The occupation of 6π in CuS from density matrices under an energy cap

CuS has a bond of 2.10 Å, with z pointing from Cu to S. Ĥ is the Coulomb Hamiltonian of 5 electrons (40 more are frozen) in 8 orbitals: 11σ² 5π³ of Hartree–Fock (ROHF) in def2-TZVP, and the 5 virtual combinations with the largest summed exchange integrals with them. Its rounded integrals define a finite-basis problem, not the continuum one. Energies are in mEh, with totals counted from E(ROHF) = −2036.467 Eh. The spin-averaged Fock levels are 11σ −352 (79% on S), 5π −322/−159, 6π 700/711, 12σ 727 and 2δ 733/741. Percentages are uncertified weights of orbitals on atoms and, below, of vectors in excitations i → a of the ROHF determinant (only the largest are listed).

ψ is the lowest of 252 ²B₂ states (in C₂v), and A is the occupation of 6π, the number of electrons in that shell. Operators are projected on these states. Enclose ⟨A⟩ in ψ by semidefinite programs over the 319 elements of the spin-averaged one- and two-electron density matrices, given the electron number N, the spin S and an upper bound U on the energy. Only the mean of S² is imposed, which is weaker than working in the state of largest S_z. Bounds are rounded outwards. Widths are taken from the printed bounds; other table entries, intermediate steps and diagnostics use unrounded values.

The one-electron matrix of A has the rounded eigenvalues 0 (×6), 1 (×2). Filling the unrounded ones from either end with 3 up spins and 2 down spins gives A₋ = 0 ≤ A ≤ A₊ = 4. Every state has ⟨O†O⟩ ≥ 0 for O ~ aa (D), a†a† (Q) and a†a (G), and ⟨O†O + OO†⟩ ≥ 0 for aaa (T1) and a†aa (T2). For O ~ a†a that keep its spin and spatial symmetry, the eigenstate ψ also obeys 5 Brillouin equations ⟨[Ĥ, O]⟩ = 0 (B) and, being the lowest, stability, ⟨[O†, [Ĥ, O]]⟩ ≥ 0 (St). So ⟨A⟩ lies between the extremes of A over all density matrices that pass these tests and have ⟨Ĥ⟩ ≤ U; no gap is needed. With U = −54.70, from full CI, verified dual solutions give these intervals, whose widths are in units of 0.0260, the distance from ROHF's 0 to the uncertified true 0.0260:
conditions | largest block | seconds | energy ≥ | ⟨A⟩ | width
D and occupations ≤ 2 | 13 | 0.26 | −257 | [A₋, 0.66] | 25
DQ | 13 | 0.30 | −230 | [A₋, 0.57] | 22
DQG | 18 | 0.68 | −67 | [0.006, 0.086] | 3.1
DQG + B | 18 | 0.65 | −67 | [0.006, 0.086] | 3.1
DQG + T1 + T2 | 132 | 18 | −58.5 | [0.011, 0.054] | 1.7
DQG + T1 + T2 + B | 132 | 18 | −58.5 | [0.011, 0.054] | 1.7

B removes under 3% of the DQG width. It cannot raise the energy bound, since the relaxed set is closed under orbital rotations. T1 and T2 take the distance from that bound to U from 12.3 to 3.8, for which a square-root law predicts a width of 0.08×√(3.8/12.3) ≈ 0.044; it is 0.043. Keeping occupations between 0 and 2, DQG + B gives [A₋, 0.26] without D, [0.00, 0.12] without Q and [A₋, 0.56] without G.

On states of this N and S, with the squares O†O sorted by O's spin, the DQG certificates read, with rounded multipliers, A − 0.006 ⪰ 0.000656(U − Ĥ) + squares, whose mean in ψ includes 42% from singlet G, 33% from triplet D and 15% from triplet G; and 0.086 − A ⪰ 0.00282(U − Ĥ) + squares, whose mean in ψ includes 46% from singlet G, 26% from singlet D and 13% from triplet G. DQG's extreme one-electron density matrices (uncertified) differ most in:
element | of A | at the minimum | in ψ | at the maximum
5π (one orbital) | 0 | 1.763 | 1.971 | 1.659
6π (one orbital) | 1 | 0.003 | 0.016 | 0.047
11σ | 0 | 1.984 | 1.978 | 1.944
5π–6π | 0 | 0.001 | 0.004 | 0.013
The minimum has |⟨[Ĥ, O]⟩| = 3.9 for the rotation of 5π into 6π, and a violated doublet T2 condition, led by a†(12σ) a(12σ) a(12σ). The maximum has |⟨[Ĥ, O]⟩| = 9.1 for the rotation of 5π into 6π, and a violated doublet T2 condition, led by a†(11σ) a(11σ) a(6π).

Looser caps give these intervals, beside the extremes over genuine states under the same cap:
cap U | all ²B₂ states (uncertified) | DQG | DQG + B | DQG + B + St
none | – | [A₋, A₊] | [A₋, 3.98] | [A₋, 2.64]
0 (ROHF) | [0.00, 0.16] | [A₋, 0.21] | [A₋, 0.21] | [A₋, 0.21]
−53.8 (CISD) | [0.018, 0.036] | [0.005, 0.088] | [0.005, 0.088] | [0.005, 0.088]
−54.70 (full CI) | [0.0250, 0.0270] | [0.006, 0.086] | [0.006, 0.086] | [0.006, 0.086]

With no cap, B and St leave 66% of DQG's interval, and B alone 99.5%.